The lowest band of a two-dimensional electron in a reversing magnetic field

H = −∂²/∂x² + (−i∂/∂y − A(x))² + V(x) acts in the continuum plane. The field B = A′ is 1 for x < 0, −1 for 0 < x < 1 and 1 for x > 1, and A(0) = 0. V is −0.5 for 0 < x < 1, and otherwise 0. Enclose E, the bottom of the spectrum.

Bounds are rounded outwards (lower ones down, upper ones up), and the least values of G and the parabolas' minima are rounded down. Gaps come from the printed numbers.

Here A = x, −x and x − 2 in turn. For ψ = e^(iky)f(x), the potential for f is (A − k)² + V, with lowest level E(k). The commutator of the two velocities gives H ≥ −B + V ≥ −1. Keeping some kinetic energy, H ≥ −0.8775∂²/∂x² + 0.35B + V, a potential with steps 0.35, −0.85 and 0.35 whose spectrum starts above 0.063.

From above, take f = 6 + x − x² on −2 < x < 3, and 0 elsewhere.
x | ∫f² | ∫f′² | ∫Af² | ∫A²f²
−2 to 0 | 496/15 | 62/3 | −292/15 | 1808/105
0 to 1 | 1141/30 | 1/3 | −1141/60 | 1324/105
1 to 3 | 496/15 | 62/3 | −68/5 | 1192/105
The best k is ⟨A⟩ ≈ −0.5000, with energy 0.4000 + 0.3953 − 0.2500 − 0.1826 (the last from V), so E ≤ 0.363.

At k = −0.5, for any continuous F, expanding ∫(f′ + Ff)² ≥ 0 bounds E(k) by the least of G = F′ − F² + (A + 0.5)² + V.
x | F | G | least
below −1 | −0.06 + 0.8x | 1.0464 + 1.096x + 0.36x² | 0.212
−1 to −0.75 | −0.18 + 0.68x | 0.8976 + 1.2448x + 0.5376x² | 0.190
−0.75 to −0.5 | −0.24 + 0.6x | 0.7924 + 1.288x + 0.64x² | 0.186
−0.5 to −0.25 | −0.3 + 0.48x | 0.64 + 1.288x + 0.7696x² | 0.188
−0.25 to 0 | −0.34 + 0.32x | 0.4544 + 1.2176x + 0.8976x² | 0.206
0 to 0.25 | −0.34 + 0.64x | 0.2744 − 0.5648x + 0.5904x² | 0.170
0.25 to 0.5 | −0.35 + 0.68x | 0.3075 − 0.524x + 0.5376x² | 0.179
0.5 to 0.75 | −0.35 + 0.68x | 0.3075 − 0.524x + 0.5376x² | 0.179
0.75 to 1 | −0.32 + 0.64x | 0.2876 − 0.5904x + 0.5904x² | 0.176
1 to 1.25 | 0.04 + 0.28x | 2.5284 − 3.0224x + 0.9216x² | 0.190
1.25 to 1.5 | −0.16 + 0.44x | 2.6644 − 2.8592x + 0.8064x² | 0.190
1.5 to 1.75 | −0.28 + 0.52x | 2.6916 − 2.7088x + 0.7296x² | 0.185
1.75 to 2 | −0.28 + 0.52x | 2.6916 − 2.7088x + 0.7296x² | 0.177
above 2 | −0.84 + 0.8x | 2.3444 − 1.656x + 0.36x² | 0.440
So E(−0.5) ≥ 0.170, against an uncertified estimate of 0.253.

Outside −3.5 ≤ k ≤ 2.5, |A − k| ≥ 2.5 for 0 ≤ x ≤ 1. Any zero of A − k then has 2.5 magnetic lengths of uniform field on each side. Cut out with Neumann ends, that oscillator starts above 0.98|B|, and the potential is higher everywhere else, so E(k) ≥ 0.98. In between, E(k) − k² is a minimum of functions linear in k, so it's concave and lies above its chords. Fine step potentials bound E(k) at each node:
k | E(k) ≥ | parabola below E back to the last node (rounded) | its minimum
−3.5 | 0.999 | – | –
−2.6 | 0.999 | k² + 6.1000k + 10.0990 | 0.796 at −3.05
−1.7 | 0.944 | k² + 4.2389k + 5.2601 | 0.768 at −2.12
−0.7 | 0.285 | k² + 1.7410k + 1.0137 | 0.255 at −0.87
−0.5 | 0.252 | k² + 1.0350k + 0.5195 | 0.251 at −0.52
−0.4 | 0.260 | k² + 0.9800k + 0.4920 | 0.251 at −0.49
0 | 0.448 | k² + 0.8700k + 0.4480 | 0.260 at −0.4
1.1 | 0.992 | k² − 0.6055k + 0.4480 | 0.356 at 0.30
2.5 | 0.999 | k² − 3.5950k + 3.7365 | 0.505 at 1.80
The weakest stretch, −0.7 to −0.5, gives E ≥ 0.251.

Finite elements at k = −0.5 give E ≤ 0.252667. Adding nodes where the bound is weakest, with each E(k) bounded to five places:
nodes | weakest k | lower | gap/max abs(B) | seconds
2 | −0.50 | −8.1 | 8.4 | 0.8
4 | 1.14 | −0.9 | 1.2 | 1
7 | −0.47 | 0.230 | 0.023 | 2
11 | −0.50 | 0.252605 | 6.2e-5 | 3
With 11 nodes, the parabolas stay above the unrounded upper bound outside [−0.54, −0.48], so any minimizing k lies there.

At k = −0.5, ⟨x⟩ ≈ 0.50, ⟨(A − k)²⟩ ≈ 0.160 and E″ ≈ 1.6, and the regions hold 0.29227, 0.41546 and 0.29227 of the state (uncertified). The band dips at least 0.747 below the bulk Landau level 1.